The ground-state spin of spins 1/2 on an elongated pentagonal pyramid

All 11 sites have spin s = 1/2. H = Σ J Sᵢ·Sⱼ over 20 bonds:
J = 1 on the path 1–2–…–5, the path 6–7–…–10, 1–5, 1–6, 1–11, 2–7, 2–11, 3–8, 3–11, 4–9, 4–11, 5–10, 5–11, 6–10
Without diagonalizing, which total spin from 1/2 to 11/2 has the least energy E(S)? M is the total Sᶻ.

Bounds are rounded outwards (lower ones down, upper ones up). Differences and the percentage come from the printed bounds.

Lieb–Mattis fails on the loop 1–2–11–1, with its 3 antiferromagnetic bonds. A best collinear state turns 2, 4, 5, 6, 8 down and frustrates 1–11, 3–11, 4–5, 9–10, for an energy −5 + 2×1 = −3 and |M| = 1/2.

S(A) sums the spins on the sites A, and a ⊗ b → c gives the sizes of two spins and of their sum. In a coupled state Sᵢ acts as gᵢS(A) (projection theorem), with g = 1 at first. Joining A to B adds the energy K times the product S(A)·S(B), where K = Σ J gᵢgⱼ over the bonds between them:
  Align S(1,3) to 1: g = 1/2.
  Align S(2,6,8) to 3/2: g = 1/3.
  Align S(4,10) to 1: g = 1/2.
  Align S(5,9) to 1: g = 1/2.
  S(2,6,8) with S₇, 3/2 ⊗ 1/2 → 1: product (2 − 3.75 − 0.75)/2 = −1.25, K = 3×1×(1/3) = 1, energy −1.25; g scales by (3.75 − 1.25)/2 = 5/4 and −1/4.
  S(2,6,7,8) with S₁₁, 1 ⊗ 1/2 → 3/2: product (3.75 − 2 − 0.75)/2 = 0.5, K = 1×(5/12) = 5/12, energy 5/24; g scales by (2 + 0.5)/3.75 = 2/3 and 1/3.
  S(4,10) with S(5,9), 1 ⊗ 1 → 0: product (0 − 2 − 2)/2 = −2, K = 4×1×(1/2)×(1/2) = 1, energy −2.
  S(1,3) with S(2,6,7,8,11), 1 ⊗ 3/2 → 1/2: product (0.75 − 2 − 3.75)/2 = −2.5, K = 4×1×(5/18)×(1/2) + 2×1×(1/3)×(1/2) = 8/9, energy −20/9.
So min E ≤ −1.25 + 5/24 − 2 − 20/9 = −379/72, with S = 1/2 carried by S(1,2,3,6,7,8,11). A matrix-product state certifies E(1/2) ≤ −5.8474. Any sector with a lower bound above that is out.

Split H − 2.5M into solvable pieces, whose minima add up to a lower bound. M′ is a piece's own M:
  0.5 S₆·S₇ − 0.5M′ is least at 1/2 ⊗ 1/2 → 0: 0.5×(−0.75) − 0.5×0 = −0.375; likewise S₆·S₁₀, S₇·S₈, S₈·S₉ and S₉·S₁₀
  0.25 S(1,2,11)² − 0.5M′ is least at spin 1/2: 0.25×0.75 − 0.5×(1/2) = −0.0625; likewise S(1,5,11)², S(2,3,11)², S(3,4,11)² and S(4,5,11)²
  0.5 S(1,7)·S(2,6) − 0.75M′ is least at 1 ⊗ 1 → 1: 0.5×(−1) − 0.75×1 = −1.25; likewise S(1,10)·S(5,6), S(2,8)·S(3,7), S(3,9)·S(4,8) and S(4,10)·S(5,9)
Bonds in several pieces get their full J: 2×0.5 = 1 on 1–2, 1–6, 1–11, 6–7 (and bonds equivalent by symmetry). The pieces' fields total 2×0.75 + 2×0.5 = 2.5 on 1…10; 5×0.5 = 2.5 on 11. Subtract the squares' s(s+1) terms, 2.8125. The sum is −5×0.375 − 5×0.0625 − 5×1.25 − 2.8125 = −11.25, so at M = S, E(S) ≥ −11.25 + 2.5S. That reaches −5.8474 at S ≈ 2.16, and excludes S ≥ 5/2.

A moment bound minimizes ⟨H⟩ requiring only ⟨O†O⟩ ≥ 0 for spin polynomials O of a given degree (at degree 3, scalars and vectors on connected sites), and that S² acts as S(S+1) in the moments used. Optimality adds two facts about a sector's lowest state: ⟨[H, Sᵢ·Sⱼ×Sₖ]⟩ = 0, and ⟨[O, [H, O]]⟩ ≥ 0 for O = Σ c Sᵢ·Sⱼ. Certified bounds on E(S) (costs are for S = 1/2), with a dash where one wasn't run:
S | multiplets | degree 1 (9 moments, <0.1 s) ≥ | degree 2 (123, 0.1 s) ≥ | + optimality (123, 0.2 s) ≥ | + degree 3 (590, 0.9 s) ≥ | trial ≤
1/2 | 132 | −10.0768 | −5.9908 | −5.9594 | −5.8586 | −5.8474
3/2 | 165 | −9.2891 | −5.0887 | −5.0266 | −4.8853 | −4.6655
5/2 | 110 | −7.9328 | −3.4856 | – | – | –
The spins not listed are already excluded.

Degree 1 removes none; degree 2 removes S = 3/2. E(1/2) is enclosed to 0.0112 (0.19% of 5.8474). So the ground state has S = 1/2, as the collinear state suggests. The lowest level of another spin lies between −4.8853 + 5.8474 = 0.9621 and −4.6655 + 5.8586 = 1.1931 higher. In H − hM, no higher spin crosses before h = 0.9621.

Uncertified, symmetrized ⟨Sᵢ·Sⱼ⟩ at S = 1/2 in the last relaxation (trial state in brackets), for one bond of each symmetry class: −0.29 (−0.30) on 1–2, −0.49 (−0.49) on 1–6, −0.09 (−0.09) on 1–11, −0.30 (−0.30) on 6–7.